A sum of squares for the transverse-field Ising model on a graph of six sites and eight bonds

Each site has a spin ½ with Pauli matrices X, Y, Z, and a string is a product of these. Enclose the lowest eigenvalue E₀ of
  (a) H = −3Z₁Z₂ − 3Z₁Z₃ − Z₁Z₄ − 3Z₂Z₃ − Z₂Z₄ − Z₃Z₄ − 2Z₄Z₅ − 2Z₅Z₆ − 5X₁ − 5X₂ − 5X₃ − 5X₄ − 4X₅ − 4X₆
  (b) H = −3Z₁Z₂ − 3Z₁Z₃ − Z₁Z₄ − 3Z₂Z₃ − Z₂Z₄ − Z₃Z₄ + Z₄Z₅ − 3Z₅Z₆ − 2X₁ − 2X₂ − 2X₃ − X₄ − 2X₅ − X₆

Bounds are rounded outwards (lower ones down, upper ones up). Unless stated otherwise, percentages come from the rounded numbers as printed.

(a) Giving each term its own lowest eigenvalue, E₀ ≥ −44. The aim is to write the energy as a constant plus squares A†A, whose means cannot be negative. H is unchanged by the site permutations (1 2 3) and (1 2). Average the ground state over the group that these generate, and write ≃ between operators that then have equal means. Then H ≃ −9Z₁Z₂ − 3Z₁Z₄ − 2Z₄Z₅ − 2Z₅Z₆ − 15X₁ − 5X₄ − 4X₅ − 4X₆. In A†A, two strings with real coefficients leave a cross term only if they commute, and a relative factor i reverses that. Take
  A₁ = 8 − Z₄Z₅ − 8X₅ − 2iZ₅Y₆ − Z₁Z₅
    A₁†A₁ = 134 − 16Z₄Z₅ − 128X₅ − 16Z₁Z₅ + 2Z₁Z₄ + 32Y₅Y₆
  A₂ = 9 + Z₁Z₄ − 3Z₂Z₄ − 10X₂ − 3iY₁Z₂ − 4iY₂Z₃
    A₂†A₂ = 216 + 18Z₁Z₄ − 54Z₂Z₄ − 180X₂ − 6Z₁Z₂ − 20Z₁X₂Z₄ − 6X₁Z₂Z₄ + 24X₂Z₃Z₄ + 60Y₁Y₂ − 80Z₂Z₃ ≃ 216 − 36Z₁Z₄ − 180X₁ − 86Z₁Z₂ − 2Z₁X₂Z₄ + 60Y₁Y₂
  A₃ = 8Z₂ − 6Z₃ − 7Z₄ + 2Z₅ + iY₁ − 5iY₂ + 4iY₃ + 6iY₄
    A₃†A₃ = 231 − 96Z₂Z₃ − 112Z₂Z₄ + 32Z₂Z₅ − 80X₂ + 84Z₃Z₄ − 24Z₃Z₅ − 48X₃ − 28Z₄Z₅ − 84X₄ − 10Y₁Y₂ + 8Y₁Y₃ + 12Y₁Y₄ − 40Y₂Y₃ − 60Y₂Y₄ + 48Y₃Y₄ ≃ 231 − 96Z₁Z₂ − 28Z₁Z₄ + 8Z₁Z₅ − 128X₁ − 28Z₄Z₅ − 84X₄ − 42Y₁Y₂
  A₄ = 4Z₅ − 9Z₆ − 2iY₅ + 8iY₆
    A₄†A₄ = 165 − 72Z₅Z₆ − 16X₅ − 144X₆ − 32Y₅Y₆
Let W = 2A₁†A₁ + 3A₂†A₂ + 4A₃†A₃ + 2A₄†A₄, and compare it with the energy term by term:
operator | coefficient in W | in 72H
Z₁Z₂ | 3·(−86) + 4·(−96) = −642 | −648
Z₁Z₄ | 2·2 + 3·(−36) + 4·(−28) = −216 | −216
Z₄Z₅ | 2·(−16) + 4·(−28) = −144 | −144
Z₅Z₆ | 2·(−72) = −144 | −144
X₁ | 3·(−180) + 4·(−128) = −1052 | −1080
X₄ | 4·(−84) = −336 | −360
X₅ | 2·(−128) + 2·(−16) = −288 | −288
X₆ | 2·(−144) = −288 | −288
Z₁Z₅ | 2·(−16) + 4·8 = 0 | 0
Y₅Y₆ | 2·32 + 2·(−32) = 0 | 0
Z₁X₂Z₄ | 3·(−2) = −6 | 0
Y₁Y₂ | 3·60 + 4·(−42) = 12 | 0
1 | 2·134 + 3·216 + 4·231 + 2·165 = 2170 | 0
So 72H ≃ W − 2170 − 6Z₁Z₂ − 28X₁ − 24X₄ + 6Z₁X₂Z₄ − 12Y₁Y₂. As ⟨W⟩ ≥ 0 and no string's mean exceeds 1 in size, E₀ ≥ (−2170 − 6 − 28 − 24 − 6 − 12)/72 = −1123/36 ≥ −31.1945.

For an upper bound, take these blocks side by side (unnormalized, with Z = 1 on ↑):
  2|↑↑↑⟩ + |↑↑↓⟩ + |↑↓↑⟩ + |↑↓↓⟩ + |↓↑↑⟩ + |↓↑↓⟩ + |↓↓↑⟩ + 2|↓↓↓⟩ on sites 1, 2 and 3, with ⟨X₁⟩ = ⟨X₂⟩ = ⟨X₃⟩ = 6/7, ⟨Z₁⟩ = ⟨Z₂⟩ = ⟨Z₃⟩ = 0, ⟨Z₁Z₂⟩ = ⟨Z₁Z₃⟩ = ⟨Z₂Z₃⟩ = 3/7
  5|↑↑↑⟩ + 4|↑↑↓⟩ + 3|↑↓↑⟩ + 4|↑↓↓⟩ + 4|↓↑↑⟩ + 3|↓↑↓⟩ + 4|↓↓↑⟩ + 5|↓↓↓⟩ on sites 4, 5 and 6, with ⟨X₄⟩ = ⟨X₆⟩ = 32/33, ⟨Z₄⟩ = 0, ⟨X₅⟩ = 31/33, ⟨Z₄Z₅⟩ = ⟨Z₅Z₆⟩ = 8/33
A term's mean is the product of its parts' means in the blocks. This gives ⟨H⟩ = −3·(3/7) − 3·(3/7) − 3·(3/7) − 2·(8/33) − 2·(8/33) − 5·(6/7) − 5·(6/7) − 5·(6/7) − 5·(32/33) − 4·(31/33) − 4·(32/33) = −2323/77 ≤ −30.1688.

Hence −31.1945 ≤ E₀ ≤ −30.1688, a gap of 3.4% of the trial energy's depth below the spectrum's mean (at 0). Numerically (uncertified) E₀ ≈ −30.5703, so the lower bound has 61% of the slack. Of the unrounded lower bound's slack in the ground state, in shares rounded to add up, the squares in turn hold 5%, 9%, 15%, under 1%, and the leftover terms 71%.

(b) Term by term, E₀ ≥ −26. Average as before. Then H ≃ −9Z₁Z₂ − 3Z₁Z₄ + Z₄Z₅ − 3Z₅Z₆ − 6X₁ − X₄ − 2X₅ − X₆. Take
  A₁ = 6 − 6Z₁Z₃ − 3X₃ + iY₁Z₃ − 2iY₂Z₃ + iY₁Z₄ + 2iY₂Z₄ − iY₃Z₄
    A₁†A₁ = 92 − 72Z₁Z₃ − 36X₃ − 12X₁ − 12X₁Z₃Z₄ + 12Z₁X₃Z₄ − 8Y₁Y₃ + 8Y₂Y₃ − 12Z₃Z₄ ≃ 92 − 72Z₁Z₂ − 48X₁ − 12Z₁Z₄
  A₂ = 4 − 3Z₅Z₆ − 2X₅ − X₆
    A₂² = 30 − 24Z₅Z₆ − 16X₅ − 8X₆ + 4X₅X₆
  A₃ = 2X₅ − X₆ − 2iZ₄Y₅
    A₃†A₃ = 9 − 4X₅X₆ + 8Z₄Z₅
  A₄ = 3Z₁ − 4Z₄ + 2iY₄
    A₄†A₄ = 29 − 24Z₁Z₄ − 16X₄
Let W = 2A₁†A₁ + 2A₂² + 2A₃†A₃ + A₄†A₄:
operator | in W | in 16H
Z₁Z₂ | 2·(−72) = −144 | −144
Z₁Z₄ | 2·(−12) − 24 = −48 | −48
Z₄Z₅ | 2·8 = 16 | 16
Z₅Z₆ | 2·(−24) = −48 | −48
X₁ | 2·(−48) = −96 | −96
X₄ | −16 | −16
X₅ | 2·(−16) = −32 | −32
X₆ | 2·(−8) = −16 | −16
X₅X₆ | 2·4 + 2·(−4) = 0 | 0
1 | 2·92 + 2·30 + 2·9 + 29 = 291 | 0
So 16H ≃ W − 291. As ⟨W⟩ ≥ 0, E₀ ≥ −291/16 = −18.1875.

For an upper bound, take these blocks side by side:
  7|↑↑⟩ + |↑↓⟩ + |↓↑⟩ on sites 1 and 3, with ⟨X₁⟩ = ⟨X₃⟩ = 14/51, ⟨Z₁⟩ = ⟨Z₃⟩ = 49/51, ⟨Z₁Z₃⟩ = 47/51
  7|↑↑⟩ + |↑↓⟩ + |↓↑⟩ on sites 2 and 4, with ⟨X₂⟩ = ⟨X₄⟩ = 14/51, ⟨Z₂⟩ = ⟨Z₄⟩ = 49/51, ⟨Z₂Z₄⟩ = 47/51
  |↑↑⟩ + |↑↓⟩ + |↓↑⟩ + 4|↓↓⟩ on sites 5 and 6, with ⟨X₅⟩ = ⟨X₆⟩ = 10/19, ⟨Z₅⟩ = −15/19, ⟨Z₅Z₆⟩ = 15/19
This gives ⟨H⟩ = −3·(49/51)·(49/51) − 3·(47/51) − (49/51)·(49/51) − 3·(49/51)·(49/51) − 47/51 − (49/51)·(49/51) + (49/51)·(−15/19) − 3·(15/19) − 2·(14/51) − 2·(14/51) − 2·(14/51) − 14/51 − 2·(10/19) − 10/19 ≤ −17.6985.

Hence −18.1875 ≤ E₀ ≤ −17.6985, a gap of 2.8% of the trial energy's depth below the spectrum's mean (at 0). Numerically E₀ ≈ −17.8004, so the lower bound has 79% of the slack. The squares hold 22%, 12%, 29%, 37%.